Two-electron density-matrix bounds for the cyano radical (CN) at 1.4 Å, (9e, 8o)

The bond is stretched from 1.17 to 1.4 Å. H is the Coulomb Hamiltonian of 9 electrons in the 8 natural orbitals of a ²A₁ CASSCF/cc-pVDZ solution, with 2 inner orbitals (2 a₁) kept full. This finite model is defined by its integrals in double precision, and its lower bounds say nothing about the continuum.

Orbitals (C2v labels; main atomic weights):
1 (a₁): σ; N 2s 71%, C 2p 13%
2 (a₁): σ; C 2s 46%, N 2p 40%
3 (b₁), 4 (b₂): π; N 2p 58%, C 2p 42%
5 (a₁): mixed σ; C 2p 45%, N 2p 26%
6 (b₁), 7 (b₂): π*; C 2p 58%, N 2p 42%
8 (a₁): σ*; C 2p 39%, N 2p 32%

The determinant Φ with occupations |22221000⟩ and unpaired spins up lies at −92.0872 hartree. E is H's lowest doublet eigenvalue, in millihartree (mEh) from there, and −E will be called the correlation energy. How closely does each positivity condition bound E, and what does it forbid?

Energy bounds are rounded outwards (lower ones down, upper ones up). The gaps and percentages that follow come from the printed numbers, and are rounded down where marked ≥.

⟨H⟩ is linear in the one- and two-electron density matrices (the moments), so its minimum under conditions that every state obeys is a lower bound, here certified in interval arithmetic. The minimizing moments are called the optimum. With annihilators a, occupations n = a†a and their total N, ⟨B†B⟩ ≥ 0 for any linear combination B of monomials aa (D), a†a† (Q) or a†a (G). For aaa (T1) or a†aa (T2), the three-electron terms cancel in ⟨B†B + BB†⟩ ≥ 0. With S_z = S = 1/2, the sum rules are ⟨X(N↑ − 5)⟩ = ⟨X(N↓ − 4)⟩ = ⟨XS₊⟩ = 0 for X = 1 or a†a. They fix 10 ↑↑, 20 ↑↓ and 6 ↓↓ electron pairs, and 3, 12 and 6 hole pairs. The 876 distinct moments fill blocks of these sizes.
operators | A₁ | A₂ | B₁ | B₂
D, Q, ΔS_z = 0 | 24 | 8 | 16 | 16
D, Q, ΔS_z = ±1 | 8 | 4 | 8 | 8
G, ΔS_z = 0 | 48 | 16 | 32 | 32
G, ΔS_z = ±1 | 24 | 8 | 16 | 16
T1, ΔS_z = ±1/2 | 64 | 48 | 56 | 56
T1, ΔS_z = ±3/2 | 12 | 16 | 14 | 14
T2, ΔS_z = ±1/2 | 224 | 144 | 184 | 184
T2, ΔS_z = ±3/2 | 64 | 48 | 56 | 56

H couples Φ by V = 266 mEh to a function with occupations |22111110⟩ that lies Δ = 911 above it, so those two alone reach about Δ/2 − √(V² + Δ²/4) = −72. Full CI (616 ²A₁ functions) gives a state Ψ with the leading weights |22221000⟩ 0.836, |22111110⟩ 0.026, |22021200⟩ 0.026, |22201020⟩ 0.026, |21122100⟩ 0.016, |21212010⟩ 0.016 and occupations 1.987, 1.933, 1.873, 1.873, 1.032, 0.135, 0.135, 0.033. Another doublet lies only about 29 mEh higher, so an optimum may resemble a mixture of states more than Ψ. Ψ proves E ≤ −211.49 and is numerically exact, so a lower bound's gap to that is its own slack. Among cheaper upper bounds, CISD (79 functions) gives −181, CISDT (258 functions) gives −190 and CISDTQ (478 functions) gives −209.4, with excitations counted by orbital occupations.

In the ladder, Pauli caps each spin orbital at one electron. An eigenvalue is the least value of a condition's mean square over B with coefficients of norm 1, and the last column has those below −10⁻⁵ of the next two conditions, at each optimum.
conditions | E ≥ | gap | gap over −E | seconds | eigenvalues
D | −6174 | 5962.51 | 2819% | 0.8 | Q −3.2, G −15
D+Pauli | −4872 | 4660.51 | 2204% | 0.7 | Q −0.98, G −5.0
DQ | −1633 | 1421.51 | 672% | 0.9 | G −2.1, T1 −0.45
DG | −283.8 | 72.31 | 34% | 1.2 | Q −0.11, T1 −0.10
DQG | −245.7 | 34.21 | 16% | 1.4 | T1 −0.027, T2 −0.033
DQG+T1 | −230.21 | 18.72 | 8.9% | 2.7 | T2 −0.011
DQG+T2 | −214.22 | 2.73 | 1.3% | 16 | –
DQG+T1+T2 | −214.22 | 2.73 | 1.3% | 16 | –

D alone lets orbital 2 [σ] hold 3.69 electrons, and Pauli closes 22% of the D gap.

The D+Pauli optimum violates Q, for example on orbitals 1, 2 [σ]. Take B₁ = a†₁↑a†₁↓ and B₂ = a†₂↑a†₂↓.
rounded mean of | Ψ | D+Pauli
B₁†B₁ = (1−n₁↑)(1−n₁↓) = 1 − n₁↑ − n₁↓ + n₁↑n₁↓ | 0.002 | 0.216
B₂†B₂ = (1−n₂↑)(1−n₂↓) = 1 − n₂↑ − n₂↓ + n₂↑n₂↓ | 0.007 | 0.142
B₁†B₂ = a₁↓a₁↑a†₂↑a†₂↓ = a†₂↑a†₂↓a₁↓a₁↑ | 0.003 | −1.044
In the last column the cross term's size exceeds the Cauchy–Schwarz limit √(0.216×0.142) = 0.175. For B = B₁ + B₂, ⟨B†B⟩ = 0.216 + 0.142 − 2×1.044 = −1.730, against 0.015 in Ψ. In all, Q closes 69% of the D+Pauli gap. Imposing this 2×2 block alone gives E ≥ −4824, or 1.5% of the gain from Q. All of Q on these 2 orbitals gives E ≥ −4789, or 2.6% of that gain.

The DQ optimum violates G, for example on orbitals 4 [π] and 7 [π*]. Take B₁ = a†₇↓a₄↓ and B₂ = a†₄↑a₇↑.
rounded mean of | Ψ | DQ
B₁†B₁ = n₄↓(1−n₇↓) = n₄↓ − n₄↓n₇↓ | 0.929 | 0.016
B₂†B₂ = (1−n₄↑)n₇↑ = n₇↑ − n₄↑n₇↑ | 0.060 | −0.068
B₁†B₂ = a†₄↓a₇↓a†₄↑a₇↑ = a†₄↑a†₄↓a₇↓a₇↑ | −0.167 | −0.693
The last column's −0.068 for B₂ is already impossible, and the cross term makes it worse. For B = B₁ + B₂, ⟨B†B⟩ = 0.016 − 0.068 − 2×0.693 = −1.438, against 0.655 in Ψ. In all, G closes 98% of the DQ gap. Imposing this 2×2 block alone gives E ≥ −1621, or 0.9% of the gain from G. All of G on these 2 orbitals gives E ≥ −1615, or 1.3% of that gain.

The DG optimum violates Q, for example on orbitals 3, 4 [π]. For B = a†₃↓a†₄↓, B†B = (1−n₃↓)(1−n₄↓) = 1 − n₃↓ − n₄↓ + n₃↓n₄↓ has the mean 0.009 in Ψ, but −0.023 in that optimum. In all, Q closes 53% of the DG gap. Imposing this inequality alone gives E ≥ −283.6, or 0.5% of the gain from Q. All of Q on these 2 orbitals gives E ≥ −282.9, or 2.4% of that gain.

The DQG optimum violates T1, for example on orbitals 3 [π] and 6 [π*]. For B = a₆↑a₃↓a₃↑ (braces are anticommutators), {B†, B} = n₃↑n₃↓n₆↑ + (1−n₃↑)(1−n₃↓)(1−n₆↑) = 1 − n₃↑ − n₃↓ − n₆↑ + n₃↑n₃↓ + n₃↑n₆↑ + n₃↓n₆↑ has the mean 0.005 in Ψ, but −0.009 in that optimum. In all, T1 closes 45% of the DQG gap. Imposing this inequality alone gains next to nothing. All of T1 on these 2 orbitals gains next to nothing.

The DQG optimum violates T2, for example on orbitals 4 [π] and 6, 7 [π*]. For B = a†₆↑a₇↓a₄↓, {B†, B} = n₄↓(1−n₆↑)n₇↓ + (1−n₄↓)n₆↑(1−n₇↓) = n₆↑ − n₄↓n₆↑ + n₄↓n₇↓ − n₆↑n₇↓ has the mean 0.006 in Ψ, but −0.013 in that optimum. In all, T2 closes 92% of the DQG gap. Imposing this inequality alone gains next to nothing. All of T2 on these 3 orbitals gives E ≥ −244.9, or 2.5% of the gain from T2.

The DQG+T1 optimum violates T2, for example on orbitals 3, 4 [π] and 6, 7 [π*]. Take B₁ = a†₄↓a₇↑a₃↑ and B₂ = a†₇↓a₇↑a₆↑.
rounded mean of | Ψ | DQG+T1
{B₁†, B₁} = n₃↑(1−n₄↓)n₇↑ + (1−n₃↑)n₄↓(1−n₇↑) = n₄↓ − n₃↑n₄↓ + n₃↑n₇↑ − n₄↓n₇↑ | 0.078 | 0.091
{B₂†, B₂} = n₆↑n₇↑(1−n₇↓) + (1−n₆↑)(1−n₇↑)n₇↓ | 0.012 | 0.003
{B₁†, B₂} = [n₇↑ + (1−n₇↑)]a†₃↑a†₇↓a₆↑a₄↓ = a†₃↑a†₇↓a₆↑a₄↓ | −0.020 | −0.026
In the last column the cross term's size exceeds the Cauchy–Schwarz limit √(0.091×0.003) = 0.017. For B = B₁ + 3B₂, ⟨B†B + BB†⟩ = 0.091 + 9×0.003 − 6×0.026 = −0.038, against 0.066 in Ψ. In all, T2 closes 85% of the DQG+T1 gap. Imposing this 2×2 block alone gives E ≥ −230.13, or 0.5% of the gain from T2. All of T2 on these 4 orbitals gives E ≥ −229.12, or 6.8% of that gain.

The optima's moments, here and above, are uncertified. In this selection, n with no arrow counts both spins, and S is an orbital's spin.
rounded mean of | Ψ | DQG+T1+T2 | DQG+T1 | DQG | DQ
n₁ | 1.987 | 1.986 | 1.981 | 1.977 | 1.583
n₂ | 1.933 | 1.930 | 1.924 | 1.918 | 1.347
n₃, n₄ | 1.873 | 1.865 | 1.807 | 1.754 | 1.289
n₅ | 1.032 | 1.038 | 1.142 | 1.245 | 1.218
n₆, n₇ | 0.135 | 0.140 | 0.148 | 0.153 | 0.806
n₈ | 0.033 | 0.035 | 0.040 | 0.046 | 0.662
a†₆↑a†₆↓a₃↓a₃↑ | −0.167 | −0.169 | −0.168 | −0.162 | −0.693
a†₆↑a†₆↓a₂↓a₂↑ | −0.050 | −0.051 | −0.064 | −0.080 | −0.133
a†₈↑a†₈↓a₂↓a₂↑ | −0.034 | −0.035 | −0.046 | −0.053 | −0.085
S₃·S₆ | −0.022 | −0.021 | −0.022 | −0.019 | 0.371
S₃·S₄ | −0.015 | −0.016 | −0.019 | −0.030 | −0.037

So −214.22 ≤ E ≤ −211.49. CISD provably holds at least 181/245.7 ≥ 73.6% of the correlation energy by DQG, and 181/214.22 ≥ 84.4% by DQG+T1+T2.